Ground state of 32 particles with the Riesz repulsion 1/r² in a hard-walled disc

32 identical classical particles are confined to the disc ρ ≤ 1 in 2 dimensions. Each of the 496 pairs adds v = 1/r², with r the straight-line distance. Enclose the lowest energy E₀ over all configurations.

Bounds, including the cost of any other n, are rounded outwards (lower ones down, upper ones up) after allowing for numerical error, which can move even a round value. Gaps come from the printed bounds.

The tangent in r² at r = 1.44 gives v ≥ 0.9645 − 0.23257r² (rounded outwards). All points lie in a ball of squared radius 1, so Σ_pairs r² ≤ 1024, and E₀ ≥ 240. A regular 32-gon at ρ = 1 has the distances 0.196, 0.39, 0.581, 0.765, 0.943, 1.111, 1.269, 1.414, 1.546, 1.663, 1.764, 1.848, 1.914, 1.962, 1.99, 2. Unrounded, they give v = 26.022, 6.5685, 2.9668, 1.7071, 1.1250, 0.80996, 0.62119, 0.50000, 0.41838, 0.36162, 0.32143, 0.29289, 0.27300, 0.25989, 0.25243, 0.25000, so E₀ ≤ 1365.

The best of 600 numerical descents (one mirror line), with its particles grouped by ρ, and with distances and energies from the unrounded positions:
particles | ρ | azimuths φ (°) | nearest r | Σv within
3 | 0.241 | 114 234 354 | 0.41 | 17.23
9 | 0.59 to 0.63 | 15 54 93 135 174 213 255 294 333 | 0.38 to 0.41 | 79.44
20 | 1 | 0 18 36 54 72 90 108 126 144 162 180 198 216 234 252 270 288 306 324 342 | 0.311 | 332.55
Pairs between rows add 83.57 (1 with 2), 63.69 (1 with 3), 289.45 (2 with 3). The total, verified and rounded up, gives E₀ ≤ 865.93.

Let K(x, x′) = Σ_m K_m(ρ, ρ′) cos m(φ − φ′). If each K_m is a positive semidefinite form in a few functions of ρ, then Σ_ij K, with i = j included, is a sum of squares. Subtracting it and sharing the one-body terms among the pairs gives E₀ ≥ 496 min [v − 2K(x, x′) + W(x) + W(x′)] with W = −K(x, x)/31. With functions adapted to the trial configuration above, a semidefinite program picks K at sampled positions, and the minimum is then bounded rigorously on small cells that cover all positions. Its dual, the relaxed optimum, is a pair distribution that no configuration need have. The table gives its (uncertified) particle count and mean ρ in zones cut midway between the rows above. Gaps are relative to 32a|v′(a)| = 657, with a = 0.312 the median nearest distance.
functions for m = 0, 1, … | relaxed optimum | lower bound | gap | seconds
4 2 2 1 1 1 | 3.58 at 0.38, 0.27 at 0.48, 28.15 at 1 | 603 | 40% | 4.2
5 3 3 2 2 2 1 1 1 | 1.11 at 0.23, 5.99 at 0.49, 24.9 at 1 | 751 | 17% | 4.7
7 5 4 4 3 3 3 2 2 2 1 1 1 1 | 2.39 at 0.23, 8.15 at 0.59, 21.46 at 1 | 847.4 | 2.8% | 5.7
9 7 7 6 6 5 5 4 4 4 3 3 3 2 2 1 1 1 1 1 | 2.99 at 0.24, 8.95 at 0.61, 20.06 at 1 | 864.93 | 0.15% | 9.9
11 9 9 8 8 8 7 7 6 6 5 5 4 4 4 3 3 3 2 2 2 1 1 1 1 1 | 3 at 0.24, 8.98 at 0.61, 20.02 at 1 | 865.11 | 0.12% | 17

A harmonic costs nothing on a thin ring where its own sum vanishes. On the trial's largest row, the unrounded angles give Σ_ij cos m(φ − φ′) = 7×10⁻⁷, 0.0001, 0.004, 0, 5×10⁻⁵, 0.003, 0, 6×10⁻⁵, 0.02, 3×10⁻⁸, 0.02, 9×10⁻⁵, 1×10⁻⁶, 0.02 for m = 1 to 14. Most of the best kernel's gap of 0.82 is lost in passing from sampled positions to whole cells.

The number n of particles with ρ < 0.8125 is 12 in the trial and 11.98 in the best kernel's relaxed optimum. Once n is fixed, pairs with two, one or no particles there can have separate minima. For n = 12 a new kernel gives 66 × 1.75389 + 240 × 1.74817 + 190 × 1.73662 ≥ 865.27. One more kernel is made for n = 0 to 11 together and one for n = 13 to 32 together (59 s in all), and each n takes the best bound from any kernel, the earlier ones included:
n | E, at least
0 to 9 | 876.14
10 | 872.04
11 | 867.60
12 | 865.27
13 | 868.71
14 | 874.35
15 to 32 | 880.14
Every ground state thus has n = 12, and any other n costs at least 1.6 more. In all, 865.27 ≤ E₀ ≤ 865.93, a gap of 0.10% against the tangent's 95%.